Classical Heisenberg spins on the honeycomb lattice, with J₁, J₂ and J₄

The infinite honeycomb lattice consists of the integer points (x, y) with x − y not divisible by 3, with metric R² = x² + xy + y². Each site has a classical unit vector S in three dimensions, and H = Σ J Sᵢ·Sⱼ, counting each pair once, with couplings labelled by symmetry class.

class | R² | example | pairs per site
1 | 1 | (1,0) to (0,1) | 3/2
2 | 3 | (2,0) to (0,1) | 3
4 | 7 | (−2,0) to (0,1) | 3

Bound the ground-state energy per site, E₀, for (J₁, J₂, J₄) = (6, −3, −5), (8, −5, −3), (−3, −1, 2) and (−10, 3, −1).

Decimal bounds are rounded outwards (lower ones down, upper ones up). The field that saturates the spins is rounded up, and gaps come from the printed bounds.

The Luttinger–Tisza method relaxes |S| = 1 on every site to ⟨|S|²⟩ = 1 on average. The energy is then a quadratic form in Fourier modes, so E₀ ≥ min λ(k), where λ is the lowest eigenvalue of Λ = ½ Σ J e^(ik·r), summed over the separations r from one sublattice to another. Here k·r = ux + vy, and the sublattices are those of (0,1) and (1,0). The nonzero upper entries are
Λ₁₁ = Λ₂₂ = J₂(cos(2u−v) + cos(u+v) + cos(u−2v))
Λ₁₂ = (1/2)J₁(e^(i(u−v)) + e^(iv) + e^(−iu)) + (1/2)J₄(e^(i(3u−2v)) + e^(i(2u−3v)) + e^(i(u+2v)) + e^(i(−u+3v)) + e^(i(−2u−v)) + e^(i(−3u+v)))

Symmetric points of the zone, with some exact eigenvalues, are:
k₁ = (0°, 0°): (6J₂ − 3J₁ − 6J₄)/2, (3J₁ + 6J₂ + 6J₄)/2
k₂ = (120°, 0°): −3J₂/2 (×2)
k₃ = (120°, 60°): (−J₁ − 2J₂ − 2J₄)/2, (J₁ − 2J₂ + 2J₄)/2

For (6, −3, −5), in terms of each class's mean C = ⟨Sᵢ·Sⱼ⟩, the energy per site is E = 9C₁ − 9C₂ − 15C₄ ≥ −33. A squared sum of the spins a, b, c, … of a cluster is never negative, and averaging it over the cluster's symmetry images constrains these means. Brackets give the classes of its pairs. Elaborate squares can do better than simple ones, but are listed only where they match the best bound from λ.
On the 5-site cluster a (0,−2), b (3,−1), c (2,0), d (−1,1), e (0,1) [bc, de in class 1; ce in 2; ad, be, cd in 4; ae in a further class 5, with R² = 9; ac, bd in a further class 6, with R² = 12; ab in a further class 7, with R² = 13], ⟨|2d + 2e − a − b − 2c|²⟩ = 14 + 12C₁ − 8C₂ − 16C₄ − 4C₅ + 2C₇, so 7 + 6C₁ − 4C₂ − 8C₄ − 2C₅ + C₇ ≥ 0. On the 6-site cluster a (1,−1), b (1,0), c (2,0), d (−1,1), e (0,1), f (0,2) [ab, bc, be, de, ef in 1; ac, ae, bd, bf, ce, df in 2; ad, cf in a further class 3, with R² = 4; af, cd in 4], ⟨|a + b + c − d − e − f|²⟩ = 6 + 6C₁ − 4C₂ − 4C₄ − 4C₃, so 3 + 3C₁ − 2C₂ − 2C₄ − 2C₃ ≥ 0. On a (0,−1), b (3,−1), c (1,0), d (2,0), e (0,1), f (0,2) [bd, cd, ce, ef in 1; ac, bc, cf, de in 2; ae, df in 3; ad, be in 4; ab, af, bf in 5], ⟨|2c + d + e − 2a − b − f|²⟩ = 12 + 4C₁ − 14C₂ − 6C₄ − 6C₃ + 10C₅, so 6 + 2C₁ − 7C₂ − 3C₄ − 3C₃ + 5C₅ ≥ 0. On a (1,−1), b (−1,0), c (1,0), d (0,1), e (2,1), f (0,2) [ac, cd, df in 1; ab, ad, bd, ce, cf, ef in 2; bc, de in 3; ae, af, bf in 4; be in 7], ⟨|d + e + 2f − 2a − b − c|²⟩ = 12 + 6C₁ − 4C₂ − 16C₄ + 4C₃ − 2C₇, so 6 + 3C₁ − 2C₂ − 8C₄ + 2C₃ − C₇ ≥ 0. Adding these four with weights 5, 2, 2 and 5 cancels C₃, C₅ and C₇ and leaves L₁ = 83 + 55C₁ − 48C₂ − 90C₄ ≥ 0. So E + 15 = (9/55)L₁ + (63/55)(1 − C₂) + (3/11)(1 − C₄) ≥ 0.
In floating point, λ = −15, 9/2, 1 at the symmetric points. The least found is −15, at k₁.
Collinear spins at azimuth k·r + φ on the site at r (one φ for each sublattice), with k = (0°, 0°), φ = (0°, 0°), all at polar angle 90° (as whenever none is given), have C = (1, 1, 1) and E = −15. So E₀ = −15. Relative to the size of the upper bound, the gaps were 120% (bonds) and 0 (squares).

For (8, −5, −3), E = 12C₁ − 15C₂ − 9C₄ ≥ −36.
On the centred triangle a (1,−1), b (1,0), c (2,0), d (0,1) [ab, bc, bd in 1; ac, ad, cd in 2], L₂ = ⟨|a + 2b + c + d|²⟩ = 7 + 12C₁ + 6C₂ ≥ 0.
On the parallelogram a (1,0), b (2,0), c (−1,1), d (0,1) [ab, ad, cd in 1; ac, bd in 2; bc in 4], ⟨|c + d − a − b|²⟩ = 4 + 2C₁ − 4C₂ − 2C₄, so L₃ = 2 + C₁ − 2C₂ − C₄ ≥ 0. So E + 11351/598 = (3/299)L₁ + (167/598)L₂ + (2421/299)L₃ ≥ 0.
Here λ = −18, 15/2, 4 at the symmetric points. The least found is −18.1326, at k = (24.5°, 12.2°). A grid of N steps along each reciprocal period misses at most B(2π/N)²/8, where B sums bounds on Λ's second derivatives in those phases. With B = 160/3, the grids N = 8, 64, 8192 (refined only where needed, in interval arithmetic) have the least λ = −18.1020, −18.1319, −18.1326, and so prove E₀ ≥ −22.3, −18.197, −18.1327, in 0.1 s.
Coplanar spins with k = (24.5°, 12.2°), φ = (0°, −177.4°) have C = (−0.9537, 0.8675, −0.7027) and E ≤ −18.1326. So −18.1327 ≤ E₀ ≤ −18.1326. The gaps were 99% (bonds), 4.7% (squares) and 0.00055% (Luttinger–Tisza, all from the grid and rounding). The lower bound used only ⟨|S|²⟩ = 1, so it holds for every mode. The uniform mode has eigenvalue −12, so at magnetization M, E ≥ −18.1327 + 6.1327M², and a field h ≥ 12.27, which adds −hM, saturates the spins.

For (−3, −1, 2), E = −(9/2)C₁ − 3C₂ + 6C₄ ≥ −27/2.
On the sites of L₂, L₄ = ⟨|a − 2b + c + d|²⟩ = 7 − 12C₁ + 6C₂ ≥ 0.
On (0,−1), (1,0), (2,0) [bc in 1; ab in 2; ac in 4], L₅ = ⟨|a − b + c|²⟩ = 3 − 2C₁ − 2C₂ + 2C₄ ≥ 0.
On a (0,−1), b (1,0), c (2,0), d (−1,1) [bc in 1; ab, ad, bd in 2; ac, cd in 4], L₆ = ⟨|a − b + 2c + d|²⟩ = 7 − 4C₁ − 2C₂ + 8C₄ ≥ 0. So E + 55/8 = (1/32)L₄ + (9/8)L₅ + (15/32)L₆ ≥ 0.
Here λ = −9/2, 3/2, 1/2 at the symmetric points. The least found is −5.7386, at k = (33.5°, −33.5°). With B = 74/3, the grids N = 8, 64, 8192 have the least λ = −5.6098, −5.7381, −5.7386, and so prove E₀ ≥ −7.6, −5.768, −5.7387.
Coplanar spins with k = (33.5°, −33.5°), φ = (0°, −21.1°) have C = (0.618158, 0.211843, −0.386895) and E ≤ −5.7386. So −5.7387 ≤ E₀ ≤ −5.7386. The gaps were 135% (bonds), 20% (squares) and 0.0017% (Luttinger–Tisza, all from the grid and rounding).

For (−10, 3, −1), E = −15C₁ + 9C₂ − 3C₄ ≥ −27.
On the sites of L₃, ⟨|b + d − a − c|²⟩ = 4 − 6C₁ + 4C₂ − 2C₄, so L₇ = 2 − 3C₁ + 2C₂ − C₄ ≥ 0.
On the rectangle a (0,−1), b (−1,0), c (1,0), d (0,1) [ab, cd in 1; ac, bd in 2; ad, bc in 3], ⟨|b + c − a − d|²⟩ = 4 − 4C₁ − 4C₂ + 4C₃, so 1 − C₁ − C₂ + C₃ ≥ 0. On a (1,−1), b (1,0), c (2,0), d (−1,1), e (0,1), f (0,2) [ab, bc, be, de, ef in 1; ac, ae, bd, bf, ce, df in 2; ad, cf in 3; af, cd in 4], ⟨|2b + d + f − a − c − 2e|²⟩ = 12 − 24C₁ + 20C₂ − 4C₄ − 4C₃, so 3 − 6C₁ + 5C₂ − C₄ − C₃ ≥ 0. Adding these two cancels C₃ and leaves L₈ = 4 − 7C₁ + 4C₂ − C₄ ≥ 0. So E + 9 = (3/2)L₇ + (3/2)L₈ ≥ 0.
Here λ = −9, −9/2, −9 at the symmetric points. The least found is −9, at k₁ and k₃.
Collinear spins with k = (0°, 0°), φ = (0°, 0°) have C = (1, 1, 1) and E = −9. So E₀ = −9. The gaps were 200% (bonds) and 0 (squares).